Glauber dynamics of the Blume–Capel model on the diamond chain

Every site of the diamond chain (each hub site has 4 slanted bonds; each side site has 2 slanted bonds and 1 vertical bond) has a spin +, 0 or −. A configuration's weight has a factor 2/3 per bond that is ++ or −− (its inverse if +−). At rate 1 each site is redrawn given the rest. Bound the generator's least nonzero decay rate Δ, for all large periodic systems whose length is a multiple of 6 cells.

All bounds and ranges are rounded outwards (lower limits down, upper ones up). The percentage width comes from the printed bounds.

Dobrushin's bound. A one-site difference between two coupled copies heals at rate 1. It spreads to a neighbour no faster than its influence, the total variation by which it changes that neighbour's law. So Δ ≥ 1 − Σ influence. Throughout, outside neighbours are treated as independent, even if shared or adjacent, which only adds cases. A site's law, as one neighbour (the partner) changes, with one row for each value of its odds, up to symmetry:
other neighbours | odds +:0:− without the partner | odds if the partner is +, 0, − | influence (decimals rounded up)
hub site, slanted bond:
slanted +0− | 1:1:1 | 4:6:9, 1:1:1, 9:6:4 | 5/19
slanted ++− | 4:6:9 | 16:36:81, 4:6:9, 1:1:1 | 110/399
slanted ++0 | 16:36:81 | 64:216:729, 16:36:81, 4:6:9 | 0.2489
slanted +++ | 64:216:729 | 256:1296:6561, 64:216:729, 16:36:81 | 1620/8113
side site, slanted bond:
slanted +, vertical − | 1:1:1 | 4:6:9, 1:1:1, 9:6:4 | 5/19
slanted +, vertical 0 | 4:6:9 | 16:36:81, 4:6:9, 1:1:1 | 110/399
slanted +, vertical + | 16:36:81 | 64:216:729, 16:36:81, 4:6:9 | 0.2489
side site, vertical bond:
slanted +− | 1:1:1 | 4:6:9, 1:1:1, 9:6:4 | 5/19
slanted +0 | 4:6:9 | 16:36:81, 4:6:9, 1:1:1 | 110/399
slanted ++ | 16:36:81 | 64:216:729, 16:36:81, 4:6:9 | 0.2489
Here weighting hub and side sites 13:11 multiplies each term by the neighbour's weight over the site's, and 1 − max((44/13)·110/399, (26/11)·110/399 + 1·110/399) gives Δ ≥ 0.0668.

Pairs. Minus the generator is a sum H of projectors hₓ = 1 − (conditional average over site x), which commute unless adjacent, so H² ≥ H + Σ{h,h′} over bonds. Also {h,h′} ≥ −c(th + h′/t) for any t > 0, with c the two sites' maximal correlation given the rest. The largest distinct values:
bond | their odds without each other | joint weights | c²
slanted | 4:6:9, 4:6:9 | [[16,36,81], [36,54,81], [81,81,81]] | 0.0608
slanted | 4:6:9, 1:1:1 | [[16,24,36], [36,36,36], [81,54,36]] | 0.0643
slanted | 4:6:9, 9:6:4 | [[16,16,16], [36,24,16], [81,36,16]] | 0.0585
slanted | 1:1:1, 1:1:1 | [[4,6,9], [6,6,6], [9,6,4]] | 25/361
vertical | 4:6:9, 4:6:9 | [[16,36,81], [36,54,81], [81,81,81]] | 0.0608
vertical | 4:6:9, 1:1:1 | [[16,24,36], [36,36,36], [81,54,36]] | 0.0643
vertical | 4:6:9, 9:6:4 | [[16,16,16], [36,24,16], [81,36,16]] | 0.0585
vertical | 1:1:1, 1:1:1 | [[4,6,9], [6,6,6], [9,6,4]] | 25/361
So c ≤ 5/19 on slanted bonds and 5/19 on vertical bonds. Then weighting hub and side sites 13:11 multiplies each term by the neighbour's weight over the site's, and 1 − max((44/13)·5/19, (26/11)·5/19 + 1·5/19) gives Δ ≥ 27/247.

The coefficient of h may depend on the other sites, which h leaves alone. An exact check shows {h,h′} + ah + a′h′ ≥ 0 with these a, listed by the site's odds without its partner, for partner +, 0, −:
hub site, slanted bond: 64:216:729 → 0.21, 0.13, 0.12; 16:36:81 → 0.24, 0.18, 0.15; 4:6:9 → 0.24, 0.2, 0.21; 1:1:1 → 0.25, 0.21, 0.25; 9:6:4 → 0.21, 0.2, 0.24; 81:36:16 → 0.15, 0.18, 0.24; 729:216:64 → 0.12, 0.13, 0.21
side site, slanted bond: 16:36:81 → 0.3, 0.26, 0.25; 4:6:9 → 0.32, 0.28, 0.29; 1:1:1 → 0.31, 0.29, 0.31; 9:6:4 → 0.29, 0.28, 0.32; 81:36:16 → 0.25, 0.26, 0.3
side site, vertical bond: 16:36:81 → 0.23, 0.2, 0.21; 81:36:16 → 0.21, 0.2, 0.23; 4:6:9 → 0.26, 0.24, 0.25; 9:6:4 → 0.25, 0.24, 0.26; 1:1:1 → 0.28, 0.25, 0.28
Over its bonds, a site's a add up, for example, to 0.15 + 0.2 + 2·0.25 = 0.85 amid slanted ++0− (hub); 2·0.21 + 2·0.21 = 0.84 amid slanted ++−− (hub); 2·0.25 + 0.2 + 0.15 = 0.85 amid slanted +0−− (hub); 0.29 + 0.29 + 0.25 = 0.83 amid slanted +0, vertical − (side); 0.25 + 0.31 + 0.28 = 0.84 amid slanted +−, vertical + (side); 0.29 + 0.29 + 0.25 = 0.83 amid slanted +−, vertical 0 (side); 0.29 + 0.29 + 0.25 = 0.83 amid slanted 0−, vertical + (side). The largest possible sum is 0.85, so Δ ≥ 0.15.

Clusters. A semidefinite program shares the products in H² among the bonds and the connected sets of k sites, so that each set's Σb{h,h′} + Σah is ≥ 0 for every boundary. Then Δ ≥ 1 − Σa, summed over the sets that contain a site.
k | shapes | boundary cases | Δ ≥ (each a constant) | Δ ≥ (each a depends on the neighbours) | unknowns in the latter | seconds
2 | 2 | 50 | 0.112 | 0.174 | 51 | 0.1
3 | 3 | 239 | 0.402 | 0.428 | 198 | 6
Without the positive products of non-neighbours, k = 3 gives 0.427.

Upper bound. Δ ≤ ⟨H²⟩/⟨H⟩ for any test function. Take Σεₓuₓ, with u = 1, 0, −1 on +, 0, − and ε changing sign across slanted bonds only, of size 2:1 on hub and side sites. With dₓ = hₓuₓ, the ratio is 1 + 2Σ_bonds Re(ε*ε′)⟨dd′⟩/Σ_sites |ε|²⟨d²⟩. Each average lies between its extremes over all boundary conditions of a surrounding patch:
patch | ⟨d²⟩ hub | ⟨d²⟩ side | ⟨dd′⟩ slanted | ⟨dd′⟩ vertical | Δ ≤
6 sites (0.04 s) | 0.552 to 0.57 | 0.59 to 0.596 | 0.134 to 0.14 | 0.14 to 0.144 | 0.466
10 sites (0.1 s) | 0.56 to 0.562 | 0.5941 to 0.5945 | 0.1369 to 0.1372 | 0.1427 to 0.143 | 0.446
12 sites (0.5 s) | 0.5607 to 0.561 | 0.59427 to 0.59435 | 0.13708 to 0.13714 | 0.14282 to 0.14288 | 0.445
Per cell, the last is 1 + (−16·0.13708 + 2·0.14288)/(4·0.561 + 2·0.59435). So 0.428 ≤ Δ ≤ 0.445, a width of 3.8% of the upper bound.